Local energies for a lattice exciton on a star with three arms

The bonds ⟨ij⟩ are 1–2, 1–3, 1–4. An electron hops with amplitude −t and a hole with −t′. They have energy U on the same site and V on bonded sites. Enclose the lowest eigenvalue E₀ for
  (a) t = 1; t′ = 4; U = −6; V = −1
  (b) t = 2; t′ = 3; U = −12; V = −2
  (c) t = 1; t′ = 4; U = −12; V = −2

Bounds are rounded outwards (lower ones down, upper ones up). Percentages come from the rounded numbers as printed.

(a) Let ψ depend on the particles' sites, in the order named. No off-diagonal element is positive, so by Perron–Frobenius some ground state is nonnegative and has every symmetry. Up to the site permutations (2 3 4) and (2 3), the amplitudes (with their weights) are ψ₁ on [1,1] (1), ψ₂ on [1,2] (3), ψ₃ on [2,1] (3), ψ₄ on [2,2] (3), ψ₅ on [2,3] (6). The weight w counts the configurations that share an amplitude. H is symmetric for the squared norm Σ wψ², and ⟨H⟩ = Σ wψ(Hψ)/Σ wψ². On the amplitudes, H acts as
  (Hψ)₁ = −6ψ₁ − 12ψ₂ − 3ψ₃
  (Hψ)₂ = −4ψ₁ − ψ₂ − ψ₄ − 2ψ₅
  (Hψ)₃ = −ψ₁ − ψ₃ − 4ψ₄ − 8ψ₅
  (Hψ)₄ = −ψ₂ − 4ψ₃ − 6ψ₄
  (Hψ)₅ = −ψ₂ − 4ψ₃
The row sums are −21, −8, −14, −11, −5, so E₀ ≥ −21 (Gershgorin).

For any positive ψ, the lowest level is a weighted average of the entry-by-entry ratios Hψ/ψ, as the overlap of ψ with that nonnegative ground state shows. So the least ratio is a lower bound (Barta), while ⟨H⟩ is an upper bound. ψ = (5, 2, 2, 2, 1) gives Hψ = (−60, −26, −23, −22, −10), with ratios −12, −13, −11.5, −11, −10. The least gives E₀ ≥ −13, and ⟨H⟩ = (−300 − 156 − 138 − 132 − 60)/(25 + 12 + 12 + 12 + 6) = −786/67 ≤ −11.7313.

ψ = (19, 8, 7, 6, 3) gives Hψ = (−231, −96, −74, −72, −36), with ratios of about −12.16, −12, −10.57, −12, −12. The least gives E₀ ≥ −231/19 ≥ −12.1579, and ⟨H⟩ = (−4389 − 2304 − 1554 − 1296 − 648)/(361 + 192 + 147 + 108 + 54) ≤ −11.8225.

ψ = (74, 31, 22, 21, 10) gives Hψ = (−882, −368, −260, −245, −119), with ratios of about −11.92, −11.87, −11.82, −11.67, −11.9. The least gives E₀ ≥ −441/37 ≥ −11.9190, and ⟨H⟩ = (−65268 − 34224 − 17160 − 15435 − 7140)/(5476 + 2883 + 1452 + 1323 + 600) ≤ −11.8652.

Hence −11.9190 ≤ E₀ ≤ −11.8652, a gap of 0.92% of the trial energy's depth below the best unsymmetrized configuration (at −6). Numerically (uncertified) E₀ ≈ −11.8667, so the lower bound has 97% of the slack.

(b) Now
  (Hψ)₁ = −12ψ₁ − 9ψ₂ − 6ψ₃
  (Hψ)₂ = −3ψ₁ − 2ψ₂ − 2ψ₄ − 4ψ₅
  (Hψ)₃ = −2ψ₁ − 2ψ₃ − 3ψ₄ − 6ψ₅
  (Hψ)₄ = −2ψ₂ − 3ψ₃ − 12ψ₄
  (Hψ)₅ = −2ψ₂ − 3ψ₃
The row sums are −27, −11, −13, −17, −5, so E₀ ≥ −27.

ψ = (3, 1, 1, 1, 1) gives Hψ = (−51, −17, −17, −17, −5), with ratios −17, −17, −17, −17, −5. The least gives E₀ ≥ −17, and ⟨H⟩ = (−153 − 51 − 51 − 51 − 30)/(9 + 3 + 3 + 3 + 6) = −14.

ψ = (17, 5, 5, 6, 2) gives Hψ = (−279, −81, −74, −97, −25), with ratios of about −16.41, −16.2, −14.8, −16.17, −12.5. The least gives E₀ ≥ −279/17 ≥ −16.4118, and ⟨H⟩ = (−4743 − 1215 − 1110 − 1746 − 300)/(289 + 75 + 75 + 108 + 24) = −9114/571 ≤ −15.9614.

ψ = (84, 24, 21, 28, 7) gives Hψ = (−1350, −384, −336, −447, −111), with ratios of about −16.07, −16, −16, −15.96, −15.86. The least gives E₀ ≥ −225/14 ≥ −16.0715, and ⟨H⟩ = (−113400 − 27648 − 21168 − 37548 − 4662)/(7056 + 1728 + 1323 + 2352 + 294) ≤ −16.0296.

Hence −16.0715 ≤ E₀ ≤ −16.0296, a gap of 1.0% of the trial energy's depth below the best unsymmetrized configuration (at −12). Numerically E₀ ≈ −16.0301, so the lower bound has 99% of the slack.

(c) Now
  (Hψ)₁ = −12ψ₁ − 12ψ₂ − 3ψ₃
  (Hψ)₂ = −4ψ₁ − 2ψ₂ − ψ₄ − 2ψ₅
  (Hψ)₃ = −ψ₁ − 2ψ₃ − 4ψ₄ − 8ψ₅
  (Hψ)₄ = −ψ₂ − 4ψ₃ − 12ψ₄
  (Hψ)₅ = −ψ₂ − 4ψ₃
The row sums are −27, −9, −15, −17, −5, so E₀ ≥ −27.

ψ = (3, 1, 1, 1, 1) gives Hψ = (−51, −17, −17, −17, −5), with ratios −17, −17, −17, −17, −5. The least gives E₀ ≥ −17, and ⟨H⟩ = (−153 − 51 − 51 − 51 − 30)/(9 + 3 + 3 + 3 + 6) = −14.

ψ = (19, 6, 4, 5, 2) gives Hψ = (−312, −97, −63, −82, −22), with ratios of about −16.42, −16.17, −15.75, −16.4, −11. The least gives E₀ ≥ −312/19 ≥ −16.4211, and ⟨H⟩ = (−5928 − 1746 − 756 − 1230 − 264)/(361 + 108 + 48 + 75 + 24) = −2481/154 ≤ −16.1103.

ψ = (78, 24, 14, 19, 5) gives Hψ = (−1266, −389, −222, −308, −80), with ratios of about −16.23, −16.21, −15.86, −16.21, −16. The least gives E₀ ≥ −211/13 ≥ −16.2308, and ⟨H⟩ = (−98748 − 28008 − 9324 − 17556 − 2400)/(6084 + 1728 + 588 + 1083 + 150) ≤ −16.1980.

Hence −16.2308 ≤ E₀ ≤ −16.1980, a gap of 0.78% of the trial energy's depth below the best unsymmetrized configuration (at −12). Numerically E₀ ≈ −16.1991, so the lower bound has 97% of the slack.